Order of two Bloch levels at k = (0, 1, 0) in a base-centred orthorhombic lattice with space group Cmce

A particle in the infinite continuum has H = −∇² + V, with

V = −0.8 C₁ − 0.6 C₂
C₁ = cos x cos y cos z
C₂ = cos 2x sin 2y sin z

The coordinates are the phases bᵢ·r of the conventional cell's reciprocal basis, so ∇² = ∂x² + 0.75∂y² + 1.25∂z², with energies in units of ħ²b₁²/2m. Reciprocal vectors G = (h, j, l) have integer entries with h + j even, and |G|² = h² + 0.75j² + 1.25l².

At Bloch vector k = (0, 1, 0), sector A is even under (x, y, z) → (−x, y, z) and (x + π, y, −z + π), and odd under (x + π, −y, z + π). Sector B is even under (−x, y, z), (x + π, −y, z + π) and (x, −y, −z). Bound their lowest levels, E_A and E_B, and Δ = E_B − E_A.

Bounds are rounded outwards (lower ones down, upper ones up). Percentages, and bounds on Δ for this V, come from the printed numbers.

Term by term V ≥ −(0.8×1 + 0.6×1) = −1.4, and subdividing the cell proves V ≥ v = −0.867.

Sector A has symmetrized waves of kinetic energy 0.75, 2, 4.75, …, of which 15 are needed.

function | kinetic energy t | mean square
f₁ = sin y | 0.75 | 1/2
f₂ = cos 2x sin y | 4.75 | 1/4
f₃ = cos x sin 2y cos z | 5.25 | 1/8
f₄ = sin y cos 2z | 5.75 | 1/4
f₅ = cos 2x cos y sin z | 6 | 1/8
f₆ = cos x sin 2z | 6 | 1/4
f₇ = sin 3y | 6.75 | 1/2
f₈ = cos 2x sin y cos 2z | 9.75 | 1/8
f₉ = cos 2x sin 3y | 10.75 | 1/4
f₁₀ = sin 3y cos 2z | 11.75 | 1/4
f₁₁ = cos 2x cos 3y sin z | 12 | 1/8
f₁₂ = cos 3x sin 2z | 14 | 1/4
f₁₃ = cos 2x sin 3y cos 2z | 15.75 | 1/8
f₁₄ = cos x cos 4y sin 2z | 18 | 1/8
f₁₅ = cos 3x cos 4y sin 2z | 26 | 1/8

C₁f₁ = (1/2) f₃
C₂f₁ = (1/2) f₅ − (1/2) f₁₁
Vf₁ = −0.4 f₃ − 0.3 f₅ + 0.3 f₁₁
C₁f₃ = (1/8) f₁ + (1/8) f₂ + (1/8) f₄ + (1/8) f₇ + (1/8) f₈ + (1/8) f₉ + (1/8) f₁₀ + (1/8) f₁₃
C₂f₃ = (1/8) f₆ + (1/8) f₁₂ − (1/8) f₁₄ − (1/8) f₁₅
Vf₃ = −0.1 f₁ − 0.1 f₂ − 0.1 f₄ − 0.075 f₆ − 0.1 f₇ − 0.1 f₈ − 0.1 f₉ − 0.1 f₁₀ − 0.075 f₁₂ − 0.1 f₁₃ + 0.075 f₁₄ + 0.075 f₁₅

So f₁ has energy θ = 0.75, and squared couplings (after normalization) w₃ = 0.4²/4 = 0.04, w₅ = 0.3²/4 = 0.0225 and w₁₁ = 0.3²/4 = 0.0225. Orthogonal to f₁ and f₃, H ≥ t + v ≥ 2 − 0.867 = 1.133. So E = 0.7338 is a lower bound if the Schur complement of H − E on f₁ and f₃ is nonnegative. Each other function lowers that by at most the product of its couplings over t + v − E, which leaves 1/2 × [[a, b], [b, c]], with
a = 0.0162 − 0.0225/4.3992 − 0.0225/10.3992 ≥ 0.00892
c = 1.12905 − 0.005/3.1492 − 0.005/4.1492 − 0.0028125/4.3992 − 0.01/5.1492 − 0.0025/8.1492 − 0.005/9.1492 − 0.005/10.1492 − 0.0028125/12.3992 − 0.0025/14.1492 − (9/6400)/16.3992 − (9/6400)/24.3992 ≥ 1.12178
b = −0.1
As a > 0 and ac ≥ b², E_A ≥ 0.7338. From above, f₁ + u f₃ has energy (0.75 − 0.2 u + 1.3125 u²)/(1 + 0.25 u²), and u = 0.089 gives E_A ≤ 0.7412.

Sector B starts at t = 0.75, 2, 2.25, …, of which ten are needed.

function | t | mean square
g₁ = cos y | 0.75 | 1/2
g₂ = cos x cos z | 2.25 | 1/4
g₃ = cos 2x cos y | 4.75 | 1/4
g₄ = cos x cos 2y cos z | 5.25 | 1/8
g₅ = cos y cos 2z | 5.75 | 1/4
g₆ = cos 2x sin y sin z | 6 | 1/8
g₇ = cos x sin 2y sin 2z | 9 | 1/8
g₈ = cos 2x cos y cos 2z | 9.75 | 1/8
g₉ = cos 2x sin 3y sin z | 12 | 1/8
g₁₀ = cos 3x sin 2y sin 2z | 17 | 1/8

C₁g₁ = (1/2) g₂ + (1/2) g₄
C₂g₁ = (1/2) g₆ + (1/2) g₉
Vg₁ = −0.4 g₂ − 0.4 g₄ − 0.3 g₆ − 0.3 g₉
C₁g₂ = (1/4) g₁ + (1/4) g₃ + (1/4) g₅ + (1/4) g₈
C₂g₂ = (1/4) g₇ + (1/4) g₁₀
Vg₂ = −0.2 g₁ − 0.2 g₃ − 0.2 g₅ − 0.15 g₇ − 0.2 g₈ − 0.15 g₁₀

Here θ = 0.75, and w₂ = 0.4²/2 = 0.08, w₄ = 0.4²/4 = 0.04, w₆ = 0.3²/4 = 0.0225 and w₉ = 0.3²/4 = 0.0225. Keeping g₁ and g₂, with E = 0.68 below 2 − 0.867:
a = 0.07 − 0.04/3.703 − 0.0225/4.453 − 0.0225/10.453 ≥ 0.0519
c = 0.785 − 0.02/3.203 − 0.02/4.203 − 0.005625/7.453 − 0.01/8.203 − 0.005625/15.453 ≥ 0.7716
b = −0.2
As a > 0 and ac ≥ b², E_B ≥ 0.68. From above, g₁ + u g₂ has energy (0.75 − 0.4 u + 1.125 u²)/(1 + 0.5 u²), and u = 0.26 gives E_B ≤ 0.699.

So far −0.0612 ≤ Δ ≤ −0.0348, which already puts B lower. Now let P project on a sector's n functions of least kinetic energy, listed above or not. Ritz's upper bound ignores the rest. Schur's lower bound keeps the couplings to them, but lowers V to −0.867 among them. Aronszajn's lowers W = V + 0.867 ≥ 0 to WP(PWP)⁻¹PW, and also bounds the second level, which Temple's inequality needs.

sector | n | Ritz (upper) | Schur | Aronszajn | Temple | (upper − best lower)/splitting | time
A | 1 | 0.750 | 0.731 | 0.732 | 0.528 | 35% | 4 ms
A | 3 | 0.750 | 0.731 | 0.732 | 0.680 | 35% | 5 ms
A | 7 | 0.7369 | 0.7346 | 0.7346 | 0.7183 | 4.4% | 5 ms
A | 16 | 0.734809 | 0.734796 | 0.734796 | 0.734651 | 0.025% | 6 ms
A | 36 | 0.7347980 | 0.7347966 | 0.7347966 | 0.7347724 | 0.0027% | 9 ms
A | 80 | 0.73479672 | 0.73479671 | 0.73479671 | 0.73479670 | 1.9×10⁻⁵% | 18 ms
B | 1 | 0.75 | 0.62 | 0.64 | 0.31 | 212% | 5 ms
B | 3 | 0.699 | 0.680 | 0.680 | 0.631 | 37% | 5 ms
B | 7 | 0.6852 | 0.6828 | 0.6828 | 0.6669 | 4.6% | 5 ms
B | 16 | 0.683048 | 0.683005 | 0.683005 | 0.682539 | 0.083% | 6 ms
B | 36 | 0.6830088 | 0.6830075 | 0.6830075 | 0.6829843 | 0.0025% | 8 ms
B | 80 | 0.68300757 | 0.68300756 | 0.68300756 | 0.68300755 | 1.9×10⁻⁵% | 17 ms

Hence −0.05178916 ≤ Δ ≤ −0.05178914, and B is lower. Among all the levels at this k (uncertified), E_A is band 2 and E_B is band 1.

First-order perturbation theory gives Δ = 0, missing the splitting. Second order gives 0.75 − 0.04/4.5 − 0.0225/5.25 − 0.0225/11.25 ≈ 0.734825 for A, which is provably too high, by about 0.055% of |Δ|. For B it gives 0.75 − 0.08/1.5 − 0.04/4.5 − 0.0225/5.25 − 0.0225/11.25 ≈ 0.681492, which is provably too low, by about 2.9% of |Δ|.

By Hellmann–Feynman, ⟨C⟩ is a level's slope in that term's amplitude. Every term has mean 0 in f₁ and g₁. The means in the converged states are uncertified, and the last column is proved.

term | mean in state A | in state B | Δ without the term
C₁ | 0.02 | 0.15 | [−0.000001, 0.000001]
C₂ | 0.02 | 0.02 | [−0.0521, −0.0520]